Stretching zero-point energy of methyl hydrogen carbonate

Consider the 8 bonds of methyl hydrogen carbonate (SMILES COC(=O)O), with the dihedrals O(terminal)–C–O–C near 0° and O(terminal)–C–O–H near 0°, leaving out all other motion: 1 is C–O (1.332 Å, a = 2.21 Å⁻¹); 2 is C–O (1.427 Å, a = 1.96 Å⁻¹); 3 is C–O (1.340 Å, a = 2.16 Å⁻¹); 4 is C–O (1.206 Å, a = 2.27 Å⁻¹); 5 and 6 are C–H (1.101 Å, a = 1.94 Å⁻¹); 7 is C–H (1.097 Å, a = 1.92 Å⁻¹); 8 is O–H (0.969 Å, a = 2.3 Å⁻¹). With Δrᵢ a bond's extension and aᵢ its Morse parameter, let xᵢ = aᵢΔrᵢ ∈ ℝ, pᵢ = −i∂/∂xᵢ and yᵢ = 1 − exp(−xᵢ). Wilson's kinetic matrix and B3LYP/def2-SVP force constants, rounded and without couplings under 0.4%, give symmetric matrices g and f. In cm⁻¹, H = p·gp + y·fy, with

p·gp = 12p₁² + 9.45p₂² + 11.5p₃² + 12.7p₄² + 68.2(p₅² + p₆²) + 66.8p₇² + 94.1p₈² − 4p₁p₂ − 4.3p₁p₃ − 8.3p₁p₄ − 3.8(p₂p₅ + p₂p₆) − 2.9(p₂p₇ + p₃p₈) − 7.9p₃p₄ − 3.4p₅p₆ − 3.6(p₅p₇ + p₆p₇),
y·fy = 37400(y₁² + y₇²) + 35100y₂² + 38200y₃² + 67200y₄² + 35600(y₅² + y₆²) + 38800y₈² + 2800y₁y₂ + 9300y₁y₃ + 12000y₁y₄ − 840(y₁y₅ + y₁y₆) − 340y₁y₈ − 530y₂y₃ − 1900y₂y₄ + 2400(y₂y₅ + y₂y₆) + 1700y₂y₇ + 11000y₃y₄ + 630y₃y₈ + 450(y₄y₅ + y₄y₆) − 1000y₄y₈ + 400y₅y₆.

Bound its lowest eigenvalue E. All claims are about this model, not about experiment.

Bounds, including any figure marked "at least", are rounded outwards (lower ones down, upper ones up); within lower bounds, ε and d·η/2 are rounded up, and the bonds' energies down. The percentages below come from the printed numbers.

Uncoupled, each bond would be a Morse oscillator with energy √(gᵢᵢfᵢᵢ) − gᵢᵢ/4, in all 666.925 + 573.567 + 659.922 + 920.643 + 2·1541.128 + 1563.907 + 1887.255 = 9354.475. Since |2gᵢⱼpᵢpⱼ| ≤ ε(gᵢᵢpᵢ² + gⱼⱼpⱼ²) for ε = |gᵢⱼ|/√(gᵢᵢgⱼⱼ), and likewise for f, paying for the cross terms leaves the shares (0.291, 0.604, 0.444, 0.336, 0.873, 0.873, 0.888, 0.955) of the gᵢᵢ and (0.688, 0.841, 0.75, 0.731, 0.943, 0.943, 0.976, 0.976) of the fᵢᵢ. So E ≥ 298.88 + 409.04 + 381.19 + 456.77 + 2·1398.88 + 1456.65 + 1822.28 = 7622.57, and with one quantum in bond 1 the next level is at least 8215.09.

Completing a square with any vector field F(x) gives p·gp ≥ div F − F·g⁻¹F. Take F = N(y − η) for a matrix N with diagonal d, so that div F = Σdᵢ(1 − yᵢ), and put η = f⁻¹d/2. What remains is a quadratic form, and

E ≥ tr N − d·η/2 whenever f − Nᵀg⁻¹N ⪰ 0.

For N = diag(419.8, 438.3, 457.9, 631.4, 1487.4, 1487.4, 1511.9, 1873.9) that matrix has the pivots 17900, 13000, 14400, 13100, 2670, 2230, 807, 3.04, and E ≥ 8308 − 72.88. The choice N = √(gf) makes the matrix vanish. Its trace is half the sum of the harmonic frequencies 993.7, 1176.8, 1367.7, 1883.9, 3048.4, 3146.1, 3193.6, 3821.6, which before their rounding is at least 9315.84. It has d = (629.73, 566.38, 628.11, 886.85, 1557.13, 1557.13, 1579.93, 1910.59) and η = (0.00710, 0.00600, 0.00639, 0.00556, 0.0216, 0.0216, 0.0210, 0.0247), whose unrounded values give d·η/2 ≤ 82.19.

From above, take the product of exp(−bᵢ(1 − mᵢ)xᵢ + bᵢyᵢ), with b = (55.83, 60.94, 57.63, 72.74, 22.85, 22.85, 23.66, 20.31) and means ⟨y⟩ = m = (0.00756, 0.00612, 0.00676, 0.00577, 0.0216, 0.0216, 0.021, 0.0247). Its energy is 4637.33 (kinetic) + 4636.78 (variances) + 83.06 (m·fm). Ritz's method multiplies it by polynomials in y. Each distance below is to the best opposite bound, 9233.65 or 9234.21, relative to the anharmonic correction 82.19.

method | bound | distance | time
N diagonal | ≥ 8235.12 | 1220% | 40 ms
N on bonds that meet (30 entries) | ≥ 9187.8 | 56% | 70 ms
N full (64 entries) | ≥ 9233.65 | 0.68% | 40 ms
degree 0 (1 function) | ≤ 9357.2 | 150% | 60 ms
degree 2 (45 functions) | ≤ 9245.2 | 14% | 70 ms
degree 4 (495 functions) | ≤ 9235.3 | 2.0% | 90 ms
degree 6 (3003 functions) | ≤ 9234.21 | 0.68% | 300 ms

Temple's inequality cannot start, since 8215.09 is 1020 below the trial energy. So 9233.65 ≤ E ≤ 9234.21 for methyl hydrogen carbonate, and the uncoupled value is too high by at least 120.

Forcing some entries of N to zero, and maximizing its trace again, shows what the 5 kinds of pair with the largest |NᵢⱼNⱼᵢ| are worth; the loss is the fall in the lower bound. Couplings are relative to the geometric mean of the diagonal, and the correlation of the y's is the Ritz state's.

pairs | bonds | in g | in f | correlation | loss
(3,4) | C–O, C–O | −0.327 | 0.109 | −0.215 | 200
(1,4) | C–O, C–O | −0.336 | 0.120 | −0.227 | 190
(1,3) | C–O, C–O | −0.183 | 0.123 | −0.164 | 76
(1,2) | C–O, C–O | −0.188 | 0.039 | −0.120 | 72
(5,7) (6,7) | C–H, C–H | −0.027 | 0 | −0.013 | 59

For other masses, recalculate the full N, and the Ritz value at degree 6 with b and m adapted to the new g. A deuteron on bond 5 makes g₅₅ = 36.75 and 8825.56 ≤ E ≤ 8826.12. A deuteron on bond 7 makes g₇₇ = 35.99 and 8819.84 ≤ E ≤ 8820.40. A deuteron on bond 8 makes g₈₈ = 49.89 and 8724.83 ≤ E ≤ 8725.39. In this model deuterium therefore prefers bond 8 (O–H), by at least 94 cm⁻¹.

Gaps and ratios use the printed bounds unless stated. Intermediate decimals and uncertified values are each rounded from full precision. The final lower bound is that of the full N, kept to eight decimals.